Cutting the anion of 2-phenylbutadiene into fragments: lower bounds in the extended Hubbard model

The neutral parent is C₁₀H₁₀, with the SMILES C=CC(=C)c1ccccc1. Its 10 carbons, numbered in that order, have one π orbital each, and the 10 bonds are 1–2–3–4, 5–6–7–8–9–10, 3–5 and 5–10. The Hamiltonian is H = −t Σ hᵢⱼ + U Σ nᵢ↑nᵢ↓ + V Σ (nᵢ − 1)(nⱼ − 1), where hᵢⱼ = Σσ (c†ᵢσ cⱼσ + h.c.) hops along a bond. Here t = 1, U = 8 and V = 1.5 on the bonds, so energies are in units of t.

We bound E₀, the lowest energy of this finite lattice model with 11 π electrons, using interacting pieces of at most six atoms.

Bounds are rounded outwards (lower ones down, upper ones up, after a tiny safety margin that can shift even round values). Gaps and percentages come from the printed numbers.

From above, the best determinant found gives 3.901 and a Lanczos vector of spin 1/2 over 52,920 determinants gives E₀ ≤ 2.500, with a hopping energy of −8.19. For a lower bound, put xᵢ = nᵢ − 1 and qᵢ = xᵢ²/2. Since Σxᵢ = 1, the on-site terms equal 8Σqᵢ + 4, and any multiple μ(Σxᵢ − 1) can be subtracted. If H is cut into pieces, E₀ is at least the sum of their lowest eigenvalues, each taken over all electron numbers N and spins S (Anderson's bound).

Start with the bonds. Each term is shared equally among those of the 10 pieces that contain it. Here μ = 4.2, which leaves a constant of 8.2. Like pieces share a row.

piece | how many | N, S | energy ≥
−h₁₂ + 8q₁ + 4q₂ − 4.2x₁ − 2.1x₂ + 1.5x₁x₂ | 1 | 3, 1/2 | −1.1513
−h₂₃ + 4q₂ + (8/3)q₃ − 2.1x₂ − 1.4x₃ + 1.5x₂x₃ | 3 | 2, 0 | −1.3298
−h₃₄ + (8/3)q₃ + 8q₄ − 1.4x₃ − 4.2x₄ + 1.5x₃x₄ | 1 | 2, 0 | −1.1659
−h₃₅ + (8/3)(q₃ + q₅) − 1.4(x₃ + x₅) + 1.5x₃x₅ | 1 | 2, 0 | −1.5001
−h₆₇ + 4(q₆ + q₇) − 2.1(x₆ + x₇) + 1.5x₆x₇ | 4 | 2, 0 | −1.1085

So E₀ ≥ 8.2 − 1.1513 − 3×1.3298 − 1.1659 − 1.5001 − 4×1.1085 = −4.0407. The pieces' ground states disagree: ⟨q₂⟩ is 0.158 in {2, 3} but 0.238 in {1, 2} (the symmetry-averaged trial state has 0.076). Moving a little of a term to the piece where it contributes the higher energy raises the sum.

The next table tunes the shares, then adds a free-electron piece that spans the whole graph (its minimum is −Σ|one-electron levels|), and then lets overlapping pieces trade terms Sᵢ·Sⱼ, xᵢxⱼ and longer hops that cancel in the sum. Each entry has its own tuned μ. A piece that lies inside a larger one is dropped. A linking piece is a bond that those rings miss, with its neighbours if that makes at most six.

pieces | how many | atoms in each | equal | tuned | free piece | trades | gap/hopping energy | seconds
bonds | 10 | 2 | −4.041 | −3.737 | −1.888 | −1.888 | 54% | 1
stars (an atom and its neighbours) | 8 | 3–4 | 0.378 | 1.192 | 1.192 | 1.204 | 16% | 2.0
connected triples | 12 | 3 | −0.376 | 0.449 | 0.460 | 0.625 | 23% | 2.2
hexagons with linking pieces | 3 | 5–6 | 1.665 | 2.232 | 2.232 | 2.286 | 2.6% | 14
connected sets of four | 16 | 4 | 0.064 | 1.524 | 1.524 | 1.576 | 11% | 8.6
bonds with all their neighbours | 8 | 4–6 | 0.744 | 1.731 | 1.731 | 1.812 | 8.4% | 13

For the hexagons with linking pieces, the three steps remove 68%, 0% and 6% of the equal shares' gap.

Here is a whole certificate on the hexagons with linking pieces, with the shares from the column “tuned” rounded. Here μ = 2.75, which leaves a constant of 6.75. A piece's slack is its mean in the trial state less its bound.

piece | copies | N, S | energy ≥ | slack
−h₁₂ − 0.85h₂₃ − 0.7h₃₄ − 0.55h₃₅ + 8q₁ + 7.65q₂ + 5.5q₃ + 5.55q₄ + 1.8q₅ − 2.75x₁ − 2.65x₂ − 1.85x₃ − 1.9x₄ − 0.6x₅ + 1.5x₁x₂ + 1.35x₂x₃ + 1.1x₃x₄ + 0.8x₃x₅ | 1 | 6, 0 | −1.412 | 0.089
−0.15h₂₃ − 0.3h₃₄ − 0.45h₃₅ − 0.2(h₅₆ + h₅,₁₀) + 0.35q₂ + 2.5q₃ + 2.45q₄ + 2.65q₅ + 0.7(q₆ + q₁₀) − 0.1x₂ − 0.9x₃ − 0.85x₄ − 0.95x₅ − 0.25(x₆ + x₁₀) + 0.15x₂x₃ + 0.4x₃x₄ + 0.7x₃x₅ + 0.45(x₅x₆ + x₅x₁₀) | 1 | 6, 0 | −0.629 | 0.106
−0.8(h₅₆ + h₅,₁₀) − (h₆₇ + h₇₈ + h₈₉ + h₉,₁₀) + 3.55q₅ + 7.3(q₆ + q₁₀) + 8(q₇ + q₈ + q₉) − 1.2x₅ − 2.5(x₆ + x₁₀) − 2.75(x₇ + x₈ + x₉) + 1.05(x₅x₆ + x₅x₁₀) + 1.5(x₆x₇ + x₇x₈ + x₈x₉ + x₉x₁₀) | 1 | 7, 1/2 | −2.490 | 0.085

So E₀ ≥ 6.75 − 1.412 − 0.629 − 2.490 = 2.219. The slacks add up to 0.280, which is this certificate's gap up to rounding, and 38% of that lies in the piece on {2, 3, 4, 5, 6, 10}. The best entry in the table of all the cuts gives 2.286 ≤ E₀ ≤ 2.500.